Density-matrix bounds for HSCl as Cl–S–H bends, (10e, 7o)

The model geometry is Cs, with these bond lengths in Å: S–Cl 2.06; S–H 1.35. Angle: H–S–Cl 96°. From there the angle Cl–S–H is set to θ = 75°, 90°, 105°, 120°, 135°, 150°, 165° and 180°. At each point H is the Coulomb Hamiltonian of 10 electrons in the 7 natural orbitals of a ¹A′ CASSCF/cc-pVDZ solution, with 12 inner orbitals (10 a′, 2 a″) kept full. This finite model is defined by its integrals in double precision, and its lower bounds say nothing about the continuum.

Orbitals at 90° (Cs labels; main atomic weights):
1 (a″): π(S–Cl); Cl 3p 82%, S 3p 18%
2 (a″): π*(S–Cl); S 3p 82%, Cl 3p 18%
3 (a′): on S; S 3s 85%
4 (a′): σ(S–H); S 3p 60%, H 1s 38%
5 (a′): σ(S–Cl); Cl 3p 56%, S 3p 40%
6 (a′): σ*(S–Cl); S 3p 55%, Cl 3p 35%
7 (a′): σ*(S–H); H 1s 50%, S 3p 35%

E(θ) is H's lowest singlet eigenvalue, in millihartree (mEh) from −857.597 hartree. The correlation energy will mean its depth below the restricted Hartree–Fock solution of H that is reached from Φ, the closed-shell determinant of these orbitals with most weight in that state. How do the lower bounds hold up along this path, and do MP2 or coupled cluster fall below them?

Energy bounds are rounded outwards (lower ones down, upper ones up), and MP2, CCSD and CCSD(T) energies towards E. The bounds' gaps, and the percentages that follow, come from the printed numbers.

⟨H⟩ is linear in the one- and two-electron density matrices (the moments), so its minimum under conditions that every state obeys is a lower bound, here certified in interval arithmetic. The minimizing moments are called the optimum. With annihilators a, occupations n = a†a and their total N, ⟨B†B⟩ ≥ 0 for any linear combination B of monomials aa (D), a†a† (Q) or a†a (G). For aaa (T1) or a†aa (T2), the three-electron terms cancel in ⟨B†B + BB†⟩ ≥ 0. The moments are spin-invariant, and obey the sum rules ⟨X(N − 10)⟩ = ⟨XS_z⟩ = 0 for X = 1 or a†a.

Full CI gives the trial state Ψ (¹A′), which is numerically exact, so the gaps below are the lower bounds' own slack.
θ | natural occupations | weight of Φ | correlation energy | E ≤
75° | 2.00 2.00 2.00 1.97 1.96 0.05 0.03 | 0.96 | 41.0 | −25.929
90° | 2.00 2.00 2.00 1.97 1.96 0.04 0.03 | 0.96 | 39.1 | −39.417
105° | 2.00 2.00 2.00 1.98 1.96 0.04 0.03 | 0.96 | 38.8 | −37.467
120° | 2.00 2.00 2.00 1.97 1.96 0.05 0.03 | 0.96 | 40.1 | −22.896
135° | 2.00 2.00 2.00 1.97 1.95 0.06 0.03 | 0.96 | 42.9 | 2.285
150° | 2.00 2.00 1.99 1.97 1.93 0.08 0.03 | 0.95 | 47.4 | 36.413
165° | 2.00 2.00 1.99 1.96 1.90 0.13 0.03 | 0.92 | 53.6 | 77.340
180° | 2.00 2.00 1.96 1.94 1.80 0.28 0.03 | 0.85 | 58.2 | 118.969

Lower bounds, with each gap as a share of the correlation energy:
θ | DQ | DQG | DQG+T1 | DQG+T1+T2
75° | −66.5 (99%) | −28.03 (5.1%) | −27.160 (3.0%) | −25.947 (0.044%)
90° | −69.1 (76%) | −41.236 (4.7%) | −40.470 (2.7%) | −39.428 (0.028%)
105° | −62.2 (64%) | −39.161 (4.4%) | −38.492 (2.6%) | −37.479 (0.031%)
120° | −48.1 (63%) | −24.570 (4.2%) | −24.040 (2.9%) | −22.907 (0.027%)
135° | −26.1 (66%) | 0.505 (4.1%) | 1.099 (2.8%) | 2.272 (0.030%)
150° | 4.8 (67%) | 34.451 (4.1%) | 35.132 (2.7%) | 36.393 (0.042%)
165° | 39.7 (70%) | 75.06 (4.3%) | 75.794 (2.9%) | 77.301 (0.073%)
180° | 49.6 (119%) | 115.24 (6.4%) | 116.18 (4.8%) | 118.851 (0.20%)
mean seconds | 0.06 | 0.1 | 0.2 | 1.7

Next is the DQG optimum, uncertified. An eigenvalue is the least value of a condition's mean square over B with coefficients of norm 1 (– if above −10⁻⁵).
θ | DQG gap | largest difference from Ψ's occupations | T1 eigenvalue | T2 eigenvalue | gap closed by T1
75° | 2.101 | 0.0043 | −0.0019 | −0.0037 | 41%
90° | 1.819 | 0.0037 | −0.0020 | −0.0040 | 42%
105° | 1.694 | 0.0030 | −0.0017 | −0.0035 | 39%
120° | 1.674 | 0.0031 | −0.0015 | −0.0033 | 32%
135° | 1.780 | 0.0040 | −0.0018 | −0.0038 | 33%
150° | 1.962 | 0.0052 | −0.0022 | −0.0044 | 35%
165° | 2.28 | 0.0085 | −0.0025 | −0.0048 | 32%
180° | 3.729 | 0.049 | −0.0037 | −0.0071 | 25%

At 90°, Ψ has the leading weights |2222200⟩ 0.965, |2222020⟩ 0.018, |2220202⟩ 0.011 (digits are occupations of that point's natural orbitals, in order). The DQG optimum violates T2, for example on orbitals 4 [σ(S–H)], 5 [σ(S–Cl)], 6 [σ*(S–Cl)] and 7 [σ*(S–H)]. Take B₁ = a†₄↓a₇↑a₅↑ and B₂ = a†₄↓a₆↑a₄↑ (braces are anticommutators).
rounded mean of | Ψ | DQG
{B₁†, B₁} = (1−n₄↓)n₅↑n₇↑ + n₄↓(1−n₅↑)(1−n₇↑) = n₄↓ − n₄↓n₅↑ − n₄↓n₇↑ + n₅↑n₇↑ | 0.0292 | 0.0279
{B₂†, B₂} = n₄↑(1−n₄↓)n₆↑ + (1−n₄↑)n₄↓(1−n₆↑) | 0.0008 | 0.0004
{B₁†, B₂} = [(1−n₄↓) + n₄↓]a†₅↑a†₇↑a₆↑a₄↑ = a†₅↑a†₇↑a₆↑a₄↑ | −0.0037 | −0.0057
In the last column the cross term's size exceeds the Cauchy–Schwarz limit √(0.0279×0.0004) = 0.0033. For B = B₁ + 4B₂, ⟨B†B + BB†⟩ = 0.0279 + 16×0.0004 − 8×0.0057 = −0.0113, against 0.0124 in Ψ. Alone, this 2×2 block gives E ≥ −41.152, closing 4.6% of the gap.

That optimum also violates T1, for example on orbitals 4 [σ(S–H)], 5 [σ(S–Cl)], 6 [σ*(S–Cl)] and 7 [σ*(S–H)]. Take B₁ = a₆↑a₄↓a₄↑, B₂ = a₇↑a₅↑a₄↓ and B₃ = a₇↑a₅↓a₄↑.
rounded mean of | Ψ | DQG
{B₁†, B₁} = n₄↑n₄↓n₆↑ + (1−n₄↑)(1−n₄↓)(1−n₆↑) = 1 − n₄↑ − n₄↓ − n₆↑ + n₄↑n₄↓ + n₄↑n₆↑ + n₄↓n₆↑ | 0.0313 | 0.0294
{B₂†, B₂} = n₄↓n₅↑n₇↑ + (1−n₄↓)(1−n₅↑)(1−n₇↑) | 0.0015 | 0.0009
{B₃†, B₃} = n₄↑n₅↓n₇↑ + (1−n₄↑)(1−n₅↓)(1−n₇↑) | 0.0011 | 0.0008
{B₁†, B₂} = −[n₄↓ + (1−n₄↓)]a†₄↑a†₆↑a₇↑a₅↑ = −a†₄↑a†₆↑a₇↑a₅↑ | 0.0037 | 0.0057
{B₁†, B₃} = [n₄↑ + (1−n₄↑)]a†₄↓a†₆↑a₇↑a₅↓ = a†₄↓a†₆↑a₇↑a₅↓ | −0.0017 | −0.0047
{B₂†, B₃} = [n₇↑ + (1−n₇↑)]a†₄↓a†₅↑a₅↓a₄↑ = a†₄↓a†₅↑a₅↓a₄↑ | −0.0002 | −0.0002
For B = B₁ − 3B₂ + 2B₃, the last column gives ⟨B†B + BB†⟩ = 0.0294 + 9×0.0009 + 4×0.0008 − 6×0.0057 − 4×0.0047 + 12×0.0002 = −0.0099, against 0.0226 in Ψ. Alone, this 3×3 block gives E ≥ −41.186, closing 2.7% of the gap.

At 180°, where the DQG gap is largest in mEh, Ψ has the leading weights |2222200⟩ 0.845, |2222020⟩ 0.093, |2220220⟩ 0.029. The DQG optimum violates T2, for example on orbitals 3 [σ(S–Cl, S–H)] and 6, 7 [σ*(S–Cl, S–H)]. Take B₁ = a†₃↓a₇↑a₆↑ and B₂ = a†₆↓a₇↑a₃↑.
rounded mean of | Ψ | DQG
{B₁†, B₁} = (1−n₃↓)n₆↑n₇↑ + n₃↓(1−n₆↑)(1−n₇↑) = n₃↓ − n₃↓n₆↑ − n₃↓n₇↑ + n₆↑n₇↑ | 0.8462 | 0.8258
{B₂†, B₂} = n₃↑(1−n₆↓)n₇↑ + (1−n₃↑)n₆↓(1−n₇↑) | 0.0098 | 0.0056
{B₁†, B₂} = −[n₇↑ + (1−n₇↑)]a†₆↑a†₆↓a₃↓a₃↑ = −a†₆↑a†₆↓a₃↓a₃↑ | 0.0883 | 0.0792
In the last column the cross term's size exceeds the Cauchy–Schwarz limit √(0.8258×0.0056) = 0.0680. For B = B₁ − 8B₂, ⟨B†B + BB†⟩ = 0.8258 + 64×0.0056 − 16×0.0792 = −0.0830, against 0.0606 in Ψ. Alone, this 2×2 block gives E ≥ 115.33, closing 2.4% of the gap.

That optimum also violates T1, for example on orbitals 3 [σ(S–Cl, S–H)], 5 [nonbonding] and 6, 7 [σ*(S–Cl, S–H)]. Take B₁ = a₇↑a₆↓a₆↑, B₂ = a₇↑a₃↓a₃↑ and B₃ = a₇↑a₅↓a₃↑.
rounded mean of | Ψ | DQG
{B₁†, B₁} = n₆↑n₆↓n₇↑ + (1−n₆↑)(1−n₆↓)(1−n₇↑) = 1 − n₆↑ − n₆↓ − n₇↑ + n₆↑n₆↓ + n₆↑n₇↑ + n₆↓n₇↑ | 0.8464 | 0.8202
{B₂†, B₂} = n₃↑n₃↓n₇↑ + (1−n₃↑)(1−n₃↓)(1−n₇↑) | 0.0111 | 0.0079
{B₃†, B₃} = n₃↑n₅↓n₇↑ + (1−n₃↑)(1−n₅↓)(1−n₇↑) | 0.0085 | 0.0069
{B₁†, B₂} = [n₇↑ + (1−n₇↑)]a†₆↑a†₆↓a₃↓a₃↑ = a†₆↑a†₆↓a₃↓a₃↑ | −0.0883 | −0.0792
{B₁†, B₃} = [n₇↑ + (1−n₇↑)]a†₆↑a†₆↓a₅↓a₃↑ = a†₆↑a†₆↓a₅↓a₃↑ | −0.0046 | −0.0019
{B₂†, B₃} = [n₃↑n₇↑ − (1−n₃↑)(1−n₇↑)]a†₃↓a₅↓ = −(1 − n₃↑ − n₇↑)a†₃↓a₅↓ | −0.0019 | −0.0023
For B = B₁ + 9B₂ + 3B₃, the last column gives ⟨B†B + BB†⟩ = 0.8202 + 81×0.0079 + 9×0.0069 − 18×0.0792 − 6×0.0019 − 54×0.0023 = −0.0390, against 0.1024 in Ψ. Alone, this 3×3 block gains next to nothing.

MP2, CCSD (iterated from the CISD amplitudes) and CCSD(T) are floating-point values for the same H, on the restricted Hartree–Fock solution that Φ relaxes to.
θ | HOMO–LUMO gap (hartree) | MP2 | CCSD | CCSD(T)
75° | 0.51 | −12.7 | −25.802 | −25.888
90° | 0.53 | −26.4 | −39.337 | −39.392
105° | 0.53 | −24.3 | −37.381 | −37.443
120° | 0.51 | −9.0 | −22.766 | −22.860
135° | 0.46 | 17.7 | 2.483 | 2.339
150° | 0.41 | 54.2 | 36.69 | 36.490
165° | 0.36 | 99.2 | 77.71 | 77.447
180° | 0.31 | 147.2 | 119.77 | 119.161
All the values shown lie above the upper bounds, and so above E.

One point's lower bound and another's upper bound enclose E(180°) − E(90°), which the trial energies put at 158.386.
conditions | at least | at most | width over that
DQG | 115.24 − (−39.417) = 154.657 | 118.969 − (−41.236) = 160.205 | 3.5%
DQG+T1 | 116.18 − (−39.417) = 155.597 | 118.969 − (−40.470) = 159.439 | 2.4%
DQG+T1+T2 | 118.851 − (−39.417) = 158.268 | 118.969 − (−39.428) = 158.397 | 0.081%
DQG proves that 90° is the lowest of these points in this orbital space, whereas DQ cannot rule out 75°, 105° or 120°.